Casimir bounds for a Heisenberg magnet on a graph of eight sites and twelve bonds

Site i has spin sᵢ and spin vector Sᵢ (ħ = 1). Enclose the lowest eigenvalue E₀ of
  (a) H = S₁·S₂ + S₁·S₃ + S₁·S₄ + S₁·S₅ + S₂·S₆ + S₃·S₇ + S₄·S₆ + S₄·S₇ + S₅·S₆ + S₅·S₇ + S₆·S₈ + S₇·S₈, with all spins 3/2
  (b) H = S₁·S₂ + S₁·S₃ + S₁·S₄ + S₁·S₅ + S₂·S₆ + S₃·S₇ + S₄·S₆ + S₄·S₇ + S₅·S₆ + S₅·S₇ + S₆·S₈ + S₇·S₈, with all spins 1/2
  (c) H = S₁·S₂ + 4S₁·S₃ + S₁·S₄ + 5S₁·S₅ + 4S₂·S₆ + 4S₃·S₇ + 4S₄·S₆ + 4S₄·S₇ + 5S₅·S₆ + 4S₅·S₇ + 4S₆·S₈ + S₇·S₈, with spin 1 on sites 1, 4, 5, 6 and 7; 1/2 on sites 2, 3 and 8
  (d) H = S₁·S₂ + S₁·S₃ + S₁·S₄ + 3S₁·S₅ + 2S₂·S₆ + 2S₃·S₇ + 2S₄·S₆ + 2S₄·S₇ + 2S₅·S₆ + 2S₅·S₇ + 2S₆·S₈ + 2S₇·S₈, with spin 1/2 on sites 1, 2, 3, 6, 7 and 8; 1 on sites 4 and 5

Bounds are rounded outwards (lower ones down, upper ones up). Percentages come from the rounded numbers as printed.

(a) Giving each term its own lowest eigenvalue, E₀ ≥ −45. Larger blocks can do better, and the addition of angular momenta solves some of them.

If the spins of two groups of sites add up to p ≥ q, the scalar product of their spin vectors is at least −q(p + 1). Allowing stars (a site with some of its neighbours), write H as the sum of the left sides in
  S₁·(S₂ + S₃ + S₄ + S₅) ≥ −(3/2)·7 = −21/2
  S₆·(S₂ + S₄ + S₅ + S₈) ≥ −21/2
  S₇·(S₃ + S₄ + S₅ + S₈) ≥ −21/2
So E₀ ≥ −63/2 = −31.5. Allowing bipartite blocks (two groups with every bond between them) gains nothing.

For an upper bound, take the state with
  S₂ + S₃ + S₄ + S₅ + S₈ (spin 15/2) and S₁ + S₆ + S₇ (spin 9/2) coupled to spin 3 up, with scalar product −153/4 and ⟨S₁ᶻ⟩ = ⟨S₆ᶻ⟩ = ⟨S₇ᶻ⟩ = −9/8, ⟨S₂ᶻ⟩ = ⟨S₃ᶻ⟩ = ⟨S₄ᶻ⟩ = ⟨S₅ᶻ⟩ = ⟨S₈ᶻ⟩ = 51/40
In a group of sites at its largest spin p, Sᵢ acts as sᵢ/p times the group's spin, and an inner bond gives sᵢsⱼ. The moments follow from a rule: if spins p and q are coupled to total spin S with Sᶻ = S, the first has the mean z component [S(S+1) + p(p+1) − q(q+1)]/(2S + 2). This gives ⟨H⟩ = −51/20 − 51/20 − 51/20 − 51/20 − 51/20 − 51/20 − 51/20 − 51/20 − 51/20 − 51/20 − 51/20 − 51/20 = −153/5 = −30.6.

Hence −31.5 ≤ E₀ ≤ −30.6, a gap of 2.9% of the trial energy's depth below the spectrum's mean (at 0).

(b) Term by term, E₀ ≥ −9.

Allowing stars, write H as the sum of the left sides in
  S₁·(S₂ + S₃ + S₄ + S₅) ≥ −(1/2)·3 = −3/2
  S₆·(S₂ + S₄ + S₅ + S₈) ≥ −3/2
  S₇·(S₃ + S₄ + S₅ + S₈) ≥ −3/2
So E₀ ≥ −9/2 = −4.5. Allowing bipartite blocks gains nothing.

For an upper bound, take the state with
  S₁ + S₆ + S₇ (spin 3/2) and S₂ + S₃ + S₄ + S₅ + S₈ (spin 5/2) coupled to spin 1 up, with scalar product −21/4 and ⟨S₁ᶻ⟩ = ⟨S₆ᶻ⟩ = ⟨S₇ᶻ⟩ = −1/4, ⟨S₂ᶻ⟩ = ⟨S₃ᶻ⟩ = ⟨S₄ᶻ⟩ = ⟨S₅ᶻ⟩ = ⟨S₈ᶻ⟩ = 7/20
This gives ⟨H⟩ = −7/20 − 7/20 − 7/20 − 7/20 − 7/20 − 7/20 − 7/20 − 7/20 − 7/20 − 7/20 − 7/20 − 7/20 = −21/5 = −4.2.

Hence −4.5 ≤ E₀ ≤ −4.2, a gap of 7.1% of the trial energy's depth below the spectrum's mean (at 0). Numerically (uncertified) E₀ ≈ −4.4174, so the upper bound has 72% of the slack.

(c) Term by term, E₀ ≥ −64.

Allowing stars, write H as the sum of the left sides in
  3S₁·(S₃ + S₅) ≥ −3·1·(5/2) = −15/2
  S₁·(S₂ + S₃ + S₄ + S₅) ≥ −1·4 = −4
  S₅·(S₁ + S₆ + S₇) ≥ −4
  4S₆·(S₂ + S₄ + S₅ + S₈) ≥ −4·1·4 = −16
  S₇·(S₃ + S₄) ≥ −1·(5/2) = −5/2
  2S₇·(S₃ + S₄ + S₅) ≥ −2·1·(7/2) = −7
  S₇·(S₃ + S₄ + S₅ + S₈) ≥ −4
The shared terms add up: 3 + 1 = 4 for S₁·S₃; 3 + 1 + 1 = 5 for S₁·S₅; 1 + 4 = 5 for S₅·S₆; 1 + 2 + 1 = 4 for S₅·S₇, S₃·S₇, S₄·S₇. So E₀ ≥ −45. Allowing bipartite blocks gains nothing.

For an upper bound, take the state with
  S₂ + S₃ + S₄ + S₅ + S₈ (spin 7/2) and S₁ + S₆ + S₇ (spin 3) coupled to spin 1/2 up, with scalar product −27/2 and ⟨S₁ᶻ⟩ = ⟨S₆ᶻ⟩ = ⟨S₇ᶻ⟩ = −1/3, ⟨S₂ᶻ⟩ = ⟨S₃ᶻ⟩ = ⟨S₈ᶻ⟩ = 3/14, ⟨S₄ᶻ⟩ = ⟨S₅ᶻ⟩ = 3/7
This gives ⟨H⟩ = −9/14 + 4·(−9/14) − 9/7 + 5·(−9/7) + 4·(−9/14) + 4·(−9/14) + 4·(−9/7) + 4·(−9/7) + 5·(−9/7) + 4·(−9/7) + 4·(−9/14) − 9/14 = −288/7 ≤ −41.1428.

Hence −45 ≤ E₀ ≤ −41.1428, a gap of 9.4% of the trial energy's depth below the spectrum's mean (at 0). Numerically E₀ ≈ −42.6067, so the lower bound has 62% of the slack.

(d) Term by term, E₀ ≥ −39/2.

Allowing stars, write H as the sum of the left sides in
  2S₁·S₅ ≥ −2·(1/2)·2 = −2
  S₁·(S₂ + S₃ + S₄ + S₅) ≥ −(1/2)·4 = −2
  2S₆·(S₂ + S₄ + S₅ + S₈) ≥ −2·(1/2)·4 = −4
  2S₇·(S₃ + S₄ + S₅ + S₈) ≥ −4
Here 2 + 1 = 3 for S₁·S₅. So E₀ ≥ −12. Allowing bipartite blocks gains nothing.

For an upper bound, take the state with
  S₂ + S₃ + S₄ + S₅ + S₈ (spin 7/2) and S₁ + S₆ + S₇ (spin 3/2) coupled to spin 2 up, with scalar product −27/4 and ⟨S₁ᶻ⟩ = ⟨S₆ᶻ⟩ = ⟨S₇ᶻ⟩ = −1/3, ⟨S₂ᶻ⟩ = ⟨S₃ᶻ⟩ = ⟨S₈ᶻ⟩ = 3/7, ⟨S₄ᶻ⟩ = ⟨S₅ᶻ⟩ = 6/7
This gives ⟨H⟩ = −9/28 − 9/28 − 9/14 + 3·(−9/14) + 2·(−9/28) + 2·(−9/28) + 2·(−9/14) + 2·(−9/14) + 2·(−9/14) + 2·(−9/14) + 2·(−9/28) + 2·(−9/28) = −153/14 ≤ −10.9285.

Hence −12 ≤ E₀ ≤ −10.9285, a gap of 9.8% of the trial energy's depth below the spectrum's mean (at 0). Numerically E₀ ≈ −11.4674, so the upper bound has 50% of the slack.